Magnetization curves of an Ising model on the flattened diamond lattice, with J₁, J₂ and J₃

The infinite flattened diamond lattice has sites (0,0,0), (1,1,1), repeated with periods (0,0,4), (2,0,2) and (0,2,2), with metric R² = 7x² + 7y² + z². Each site has a spin σ = ±1, and H = Σ J σᵢσⱼ, counting each pair once, with couplings labelled by symmetry class.

class | R² | example | pairs per site
1 | 15 | (0,0,0) to (1,1,1) | 2
2 | 16 | (0,0,0) to (0,0,4) | 1
3 | 23 | (0,0,0) to (−1,1,3) | 2

Bound the least energy per site E₀ at each magnetization M from 0 to 1, for (J₁, J₂, J₃) = (12, 2, −1), (8, 2, 1) and (3, −2, −2).

With spatial averages M = ⟨σ⟩ and C = ⟨σᵢσⱼ⟩, the energy per site is E = 2J₁C₁ + J₂C₂ + 2J₃C₃. An inequality that holds in every state of a small cluster can be averaged over all the cluster's symmetry images. That makes it a linear constraint on these moments in any configuration, periodic or not. Below, a, b, c, … are the values on a cluster's sites, in order, and brackets give the classes of their pairs. Coexisting domains of two structures attain the chord between their points (M, E). Kanamori's method proves a chord to be E₀ by writing E minus the chord as a sum of nonnegative terms.

For (12, 2, −1), E = 24C₁ + 2C₂ − 2C₃. A search of periodic cells suggests these structures, with moments (M, C₁, C₂, C₃):
I: σ = −1 only where x ≡ 1 mod 2 (2-site cell); (0, −1, 1, −1); E = −20
II: σ = −1 only where z ≡ 0, 2 mod 5 (10-site cell); (1/5, −3/5, −3/5, 1/5); E = −16
III: σ = −1 only where z ≡ 0 mod 3 (6-site cell); (1/3, −1/3, −1/3, 1); E = −32/3
IV: σ = +1 everywhere; (1, 1, 1, 1); E = 24

On the pair a (0,0,0), b (1,1,1) [in class 1], L₁ = ⟨(1−a)(1−b)⟩ = 1 − 2M + C₁ ≥ 0.
On the triangle a (0,0,0), b (1,1,1), c (0,0,4) [ab in class 1; ac in 2; bc in 3], ⟨(a+b+c)²⟩ = 3 + 2C₁ + 2C₂ + 2C₃ ≥ 1, as the sum is odd, so L₂ = 1 + C₁ + C₂ + C₃ ≥ 0.
On the tetrahedron a (2,0,2), b (1,−1,−1), c (0,0,0), d (1,1,1) [bc, cd, da in 1; ab in 3], one of a = b, b ≠ c, c ≠ d, d ≠ a must fail. Their failure rates obey (1 − C₃)/2 + 3(1 + C₁)/2 ≥ 1, or L₃ = 2 + 3C₁ − C₃ ≥ 0.
Chord I–II is exact, as E − (20M − 20) = 10L₁ + 2L₂ + 4L₃ ≥ 0.
On (0,0,0), (0,0,4) [in class 2], L₄ = ⟨(1−a)(1−b)⟩ = 1 − 2M + C₂ ≥ 0.
Chord II–III is exact, as E − (40M − 24) = 18L₁ + 2L₃ + 2L₄ ≥ 0.
Chord III–IV is exact, as E − (52M − 28) = 24L₁ + 2L₄ + 2(1 − C₃) ≥ 0.

So in a field, with energy E − hM, M = 0 for 0 < h < 20, M = 1/5 for 20 < h < 40, M = 1/3 for 40 < h < 52 and M = 1 for h > 52. A linear program at fixed M also bounds E₀, starting from the range that the one-site moment leaves each term alone (Fréchet's inequalities). The table gives its bound at the M of I, II and III as larger clusters are admitted, and the worst gap there, relative to the 20 by which I beats a random arrangement with the same M, which has E = 0.

M | 0 | 1/5 | 1/3 | gap
each term alone (Fréchet) | −28 | −88/5 | −32/3 | 40%
plus L on ≤ 3 sites | −28 | −88/5 | −32/3 | 40%
plus L on ≤ 4 sites | −20 | −16 | −32/3 | 0

For (8, 2, 1), E = 16C₁ + 2C₂ + 2C₃. The candidates are:
I: M = 0, E = −16
II: M = 1/5, E = −52/5
V: σ = −1 only where z ≡ 0, 2 mod 7 (14-site cell); (3/7, −1/7, −1/7, −1/7); E = −20/7
IV: M = 1, E = 20

Chord I–II is exact, as E − (28M − 16) = 14L₁ + 2L₂ ≥ 0.
On a (0,0,0), b (1,1,1), c (2,0,2), d (0,0,4), e (1,1,5), add these lines, whose means follow the arrows:
  −(a + c) − 2(b + d + e) → −8M
  2de + ab + bc → 4C₁
  2be + ad → 3C₂
  2(bd + ce) → 4C₃
  cd − ac → 0, in a further class 4, with R² = 32
Over 2⁵ states the least sum is −5, so L₅ = 5 − 8M + 4C₁ + 3C₂ + 4C₃ ≥ 0.
Chord II–V is exact, as E − (33M − 17) = 14L₁ + (1/2)L₄ + (1/2)L₅ ≥ 0.
On (0,0,0), (−1,1,3) [in class 3], L₆ = ⟨(1−a)(1−b)⟩ = 1 − 2M + C₃ ≥ 0.
Chord V–IV is exact, as E − (40M − 20) = 16L₁ + 2L₄ + 2L₆ ≥ 0.
So M = 0 for 0 < h < 28, M = 1/5 for 28 < h < 33, M = 3/7 for 33 < h < 40 and M = 1 for h > 40.

For (3, −2, −2), E = 6C₁ − 2C₂ − 4C₃. The candidates are:
VI: σ = +1 only where z ≡ 0 mod 3 (6-site cell); (−1/3, −1/3, −1/3, 1); E = −16/3
III: M = 1/3, E = −16/3
IV: M = 1, E = 0

On the sites of L₂, (a+b−c)² ≥ 1 gives L₇ = 1 + C₁ − C₂ − C₃ ≥ 0.
Chord VI–III is exact, as E + 16/3 = (4/3)L₃ + 2L₇ + (2/3)(1 − C₃) ≥ 0.
Chord III–IV is exact, as E − (8M − 8) = 4L₁ + 2L₇ + 2(1 − C₃) ≥ 0.
So M = 1/3 for 0 < h < 8 and M = 1 for h > 8. At M = 1/3 the linear program's bound, with Fréchet's inequalities always kept, drops from −16/3 to −8 without L₇. No other single L matters there.

The searches whose results were kept took 0.04 s, with candidate clusters and inequalities already listed.